The three lowest ³S levels of He, with the repulsion screened at κ = 0.15

Two electrons move in continuous space around a fixed nucleus of charge 2. In atomic units,
H = p₁²/2 + p₂²/2 − 2/r₁ − 2/r₂ + exp(−0.15r₁₂)/r₁₂.
The ³S sector has L = 0, even parity and antisymmetry in the positions of 1 and 2. Its continuum starts at E∞ = −2, the 1s energy of He⁺. Enclose its lowest levels E₁ ≤ E₂ ≤ E₃, relative to the binding energies Bₖ = E∞ − Eₖ, taking the bound on E₄ from a homotopy.

Bounds and the final ranges are rounded outwards (lower ends down, upper ends up), but Ritz values along the path to the nearest. Gaps, shortfalls and margins come from the printed numbers, unless stated otherwise.

The start. Dropping exp(−0.15r₁₂)/r₁₂ leaves the hydrogenic H(0), whose lowest ³S levels are at least −2.50000 (1s2s), −2.22223 (1s3s), −2.12500 (1s4s), −2.08000 (1s5s), −2.05556 (1s6s), −2.04082 (1s7s), −2.03125 (1s8s), −2.02470 (1s9s), −2.02000 (1s10s) and −2.01653 (1s11s).

The homotopy. H(t) = H(0) + t × exp(−0.15r₁₂)/r₁₂ increases with t, so a lower bound on a level holds for all later t. Each step picks a t at which level j is still under the known bound ρ on level j + 1, and bounds level j by Temple's inequality, Eⱼ ≥ ⟨H⟩ − σ²/(ρ − ⟨H⟩), for a function of 107 terms with variance σ². It starts from H(0)'s level 6, and rounds each bound down:
t | known | ⟨H(t)⟩ | σ² | new
1 | E₆ ≥ −2.04082 | −2.046517 | 1.55e-7 | E₅ ≥ −2.04655
1 | E₅ ≥ −2.04655 | −2.063165 | 1.83e-5 | E₄ ≥ −2.06427
So the index falls from 6 to 4, and that level's Ritz value at t = 1 is −2.06426.

The lowest Ritz values along the path, in the homotopy's space of 107 terms:
t | E₁ | E₂ | E₃ | E₄ | E₅
0 | −2.50000 | −2.22222 | −2.12500 | −2.08000 | −2.05556
0.25 | −2.43869 | −2.20055 | −2.11598 | −2.07561 | −2.05311
0.5 | −2.38263 | −2.18128 | −2.10786 | −2.07155 | −2.05080
0.75 | −2.33192 | −2.16424 | −2.10052 | −2.06778 | −2.04861
1 | −2.28668 | −2.14922 | −2.09386 | −2.06426 | −2.04652

Temple and Lehmann. Take the bound on E₄ as ρ = −2.06427. No level lies between E₃ and ρ, so (H − E₃)(H + 2.06427) ≥ 0. Any ψ with ⟨H⟩ < −2.06427 and variance σ² then gives E₃ ≥ ⟨H⟩ − σ²/(−2.06427 − ⟨H⟩). Temple's bound uses the third Rayleigh–Ritz function, and Lehmann's the function that maximizes the right-hand side, among
ψ = P(Ω) exp(−2r₁ − 0.42r₂) + P(Ω − 2) exp(−3r₁ − 3r₂) − (1 ↔ 2),
where each P(n) is any polynomial of degree n in r₁, r₂, r₁₂ (absent for n < 0). The table gives the Ritz upper bound, that function's variance, the two lower bounds, and the gap from Lehmann to Ritz.
Ω | terms | Ritz | σ² | Temple | Lehmann | gap/B₃ | seconds
1 | 4 | 0.094 | 2.61 | – | – | – | 0.03
2 | 10 | −1.844 | 0.968 | – | – | – | 0.04
3 | 21 | −2.091 | 0.0109 | −2.50 | −2.118 | 0.29 | 0.1
4 | 38 | −2.09383 | 1.09e-4 | −2.0976 | −2.09408 | 0.0027 | 0.3
5 | 63 | −2.093858 | 5.90e-6 | −2.09406 | −2.093900 | 4.5e-4 | 0.7
6 | 97 | −2.0938586 | 1.54e-6 | −2.093911 | −2.0938675 | 9.5e-5 | 2
7 | 142 | −2.0938587 | 1.84e-7 | −2.0938650 | −2.0938599 | 1.3e-5 | 3
8 | 199 | −2.093858758 | 1.88e-8 | −2.09385940 | −2.09385889 | 1.4e-6 | 5
Up to Ω = 2 the Ritz value exceeds −2.06427, so no lower bound is given. At Ω = 3, by the unrounded values, Lehmann gives up about 0.0010 in ⟨H⟩ to cut σ² from 0.0109 to 7.06e-4. Interval arithmetic certifies −2.09385889 ≤ E₃ ≤ −2.093858758, and the upper bound gives the scale B₃ ≈ 0.09386.

A certificate of 10 terms:
ψ = (1 − 1.93r₂ − 0.355r₁₂ + 0.0289r₁r₂ − 0.0297r₁r₁₂ + 0.0561r₁₂² + 0.149r₂³ − 0.00244r₁₂³ − 0.0126r₂⁴) exp(−2r₁ − 0.42r₂) + (1.23r₂r₁₂) exp(−3r₁ − 3r₂) − (1 ↔ 2)
has ⟨H⟩ ≈ −2.09372 and σ² ≈ 5.94e-5. Subtracting 5.94e-5/0.02945 gives E₃ ≥ −2.0958, which is 0.021 B₃ short of the upper bound. Refitting without each term in turn, with unrounded coefficients, multiplies the shortfall by 5.8, 19, 4.6, 1.2, 1.2, 3.0, 26, 2.0, 30, 1.9.

Uncertified moments of three trial functions for E₃, where a cusp is the mean logarithmic slope of ψ at contact:
function | Ritz, Ω = 3 | Lehmann, Ω = 3 | Ritz, Ω = 8
⟨r₁⟩ = ⟨r₂⟩ | 7.176 | 7.110 | 8.084
⟨r₁₂⟩ | 13.64 | 13.51 | 15.44
⟨1/r₁₂⟩ | 0.1078 | 0.1125 | 0.08790
cusp in r₁ (Kato's value: −2) | −2.015 | −2.001 | −2.000

Level 2. The lower bound on E₃, rounded down, now serves as ρ = −2.0939, with
ψ = P(Ω) exp(−2r₁ − 0.56r₂) + P(Ω − 2) exp(−3r₁ − 3r₂) − (1 ↔ 2).
Ω | terms | Ritz | σ² | Temple | Lehmann | gap/B₂ | seconds
1 | 4 | −1.89 | 1.03 | – | – | – | 0.03
2 | 10 | −2.144 | 0.0116 | −2.38 | −2.183 | 0.26 | 0.04
3 | 21 | −2.14919 | 1.35e-4 | −2.1517 | −2.14975 | 0.0038 | 0.1
4 | 38 | −2.149214 | 7.11e-6 | −2.14935 | −2.149292 | 5.2e-4 | 0.2
5 | 63 | −2.149215 | 2.84e-6 | −2.149267 | −2.149229 | 9.4e-5 | 0.6
6 | 97 | −2.14921506 | 4.79e-7 | −2.1492238 | −2.1492178 | 1.8e-5 | 1
7 | 142 | −2.14921507 | 6.12e-8 | −2.1492162 | −2.14921535 | 1.9e-6 | 2
Up to Ω = 1 the Ritz value exceeds −2.0939, so no lower bound is given. At Ω = 2, by the unrounded values, Lehmann gives up about 0.0023 in ⟨H⟩ to cut σ² from 0.0116 to 0.00197. So −2.14921535 ≤ E₂ ≤ −2.14921507, and the upper bound gives the scale B₂ ≈ 0.1492.

A certificate of 9 terms:
ψ = (1 − 1.4r₂ − 0.133r₁₂ + 0.0957r₁r₂ − 0.106r₁r₁₂ + 0.013r₁₂² + 0.0557r₂³ − 0.00777r₁r₂² + 0.00922r₁r₁₂²) exp(−2r₁ − 0.56r₂) − (1 ↔ 2)
has ⟨H⟩ ≈ −2.14899 and σ² ≈ 1.56e-4. Subtracting 1.56e-4/0.05509 gives E₂ ≥ −2.1519, which is 0.018 B₂ short of the upper bound. Refitted without each term in turn, the shortfall grows by factors of 31, 38, 3.7, 1.8, 1.9, 2.0, 53, 1.3, 1.4.

What mattered for E₂. With the space at Ω = 6 restricted in one way at a time, the unrounded bounds lie this far from the unrounded Ritz value at Ω = 7, in units of B₂:
restriction | terms | Ritz above | Lehmann below
full space | 97 | 6.5e-8 | 1.8e-5
without exp(−3r₁ − 3r₂) | 84 | 1.1e-6 | 1.6e-4
no r₁₂ in P | 34 | 0.0017 | 0.0036
even powers of r₁₂ in P | 58 | 1.2e-4 | 0.0022
P linear in r₁₂ | 59 | 1.7e-5 | 0.0014
P quadratic in r₁₂ | 76 | 4.5e-7 | 1.2e-4

Level 1. The lower bound on E₂, rounded down, now serves as ρ = −2.15, with
ψ = P(Ω) exp(−2r₁ − 0.85r₂) + P(Ω − 2) exp(−3r₁ − 3r₂) − (1 ↔ 2).
Ω | terms | Ritz | σ² | Temple | Lehmann | gap/B₁ | seconds
0 | 1 | −2.04 | 1.08 | – | – | – | 0.02
1 | 4 | −2.279 | 0.0218 | −2.45 | −2.318 | 0.14 | 0.02
2 | 10 | −2.28651 | 8.62e-4 | −2.2929 | −2.28747 | 0.0033 | 0.04
3 | 21 | −2.286676 | 5.92e-5 | −2.28711 | −2.286760 | 2.9e-4 | 0.1
4 | 38 | −2.2866798 | 4.28e-6 | −2.286712 | −2.286694 | 5.0e-5 | 0.3
6 | 97 | −2.28667996 | 1.63e-7 | −2.2866812 | −2.28668046 | 1.7e-6 | 2
Up to Ω = 0 the Ritz value exceeds −2.15, so no lower bound is given. At Ω = 2, by the unrounded values, Lehmann gives up about 3.8e-4 in ⟨H⟩ to cut σ² from 8.62e-4 to 1.81e-4. So −2.28668046 ≤ E₁ ≤ −2.28667996, and the upper bound gives the scale B₁ ≈ 0.2867.

A certificate of 8 terms:
ψ = (1 + 1.16r₁ + 0.339r₁₂ + 0.829r₂² − 0.752r₁r₂ + 0.33r₁r₁₂ + 0.0391r₁r₂² − 0.00441r₂r₁₂²) exp(−2r₁ − 0.85r₂) − (1 ↔ 2)
has ⟨H⟩ ≈ −2.286314 and σ² ≈ 1.633e-4. Subtracting 1.633e-4/0.136314 gives E₁ ≥ −2.28752, which is 0.0029 B₁ short of the upper bound. Refitted without each term in turn, the shortfall grows by factors of 9.3, 8.0, 15, 900, 9.3, 8.5, 2.6, 1.5.

Where the slack in E₁ is. By quadrature, each range of the larger distance holds these shares of the Ritz function's probability and variance:
max(r₁, r₂) | probability at Ω = 4 | σ² at Ω = 2 | σ² at Ω = 4
below 0.2 | < 0.1% | 1.3% | 0.8%
0.2 to 1 | 0.1% | 43.2% | 19.8%
1 to 4 | 53.0% | 44.6% | 61.8%
4 to 10 | 46.6% | 10.6% | 17.3%
above 10 | 0.3% | 0.3% | 0.3%

What the starting level buys:
start at t = 0 | steps in t | E₄ ≥ | margin over E₃'s upper bound, in B₃
E₄ ≥ −2.08 | none | −2.08 | 0.15
E₅ ≥ −2.05556 | 1 | −2.06429 | 0.32
E₆ ≥ −2.04082 | 1, 1 | −2.06427 | 0.32
E₇ ≥ −2.03125 | 1, 1, 1 | −2.06427 | 0.32
E₈ ≥ −2.0247 | 1, 1, 1, 1 | −2.06427 | 0.32
E₉ ≥ −2.02 | 1, 1, 1, 1, 1 | −2.06427 | 0.32
E₁₀ ≥ −2.01653 | 1, 1, 1, 1, 1, 1 | −2.06427 | 0.32

What follows. One unit of energy is about 27.211 eV, and the approximate values come from the lower ends. The last 2 columns show how far each lower bound falls short of the best upper one, divided by that level's scale.
k | Bₖ | ≈ Bₖ in eV | H(0) | Lehmann
1 | 0.28667996 to 0.28668046 | 7.80 | 0.74 | 1.7e-6
2 | 0.14921507 to 0.14921535 | 4.06 | 0.49 | 1.9e-6
3 | 0.093858758 to 0.093858890 | 2.55 | 0.33 | 1.4e-6
The fourth ³S level is bound by at most 0.065.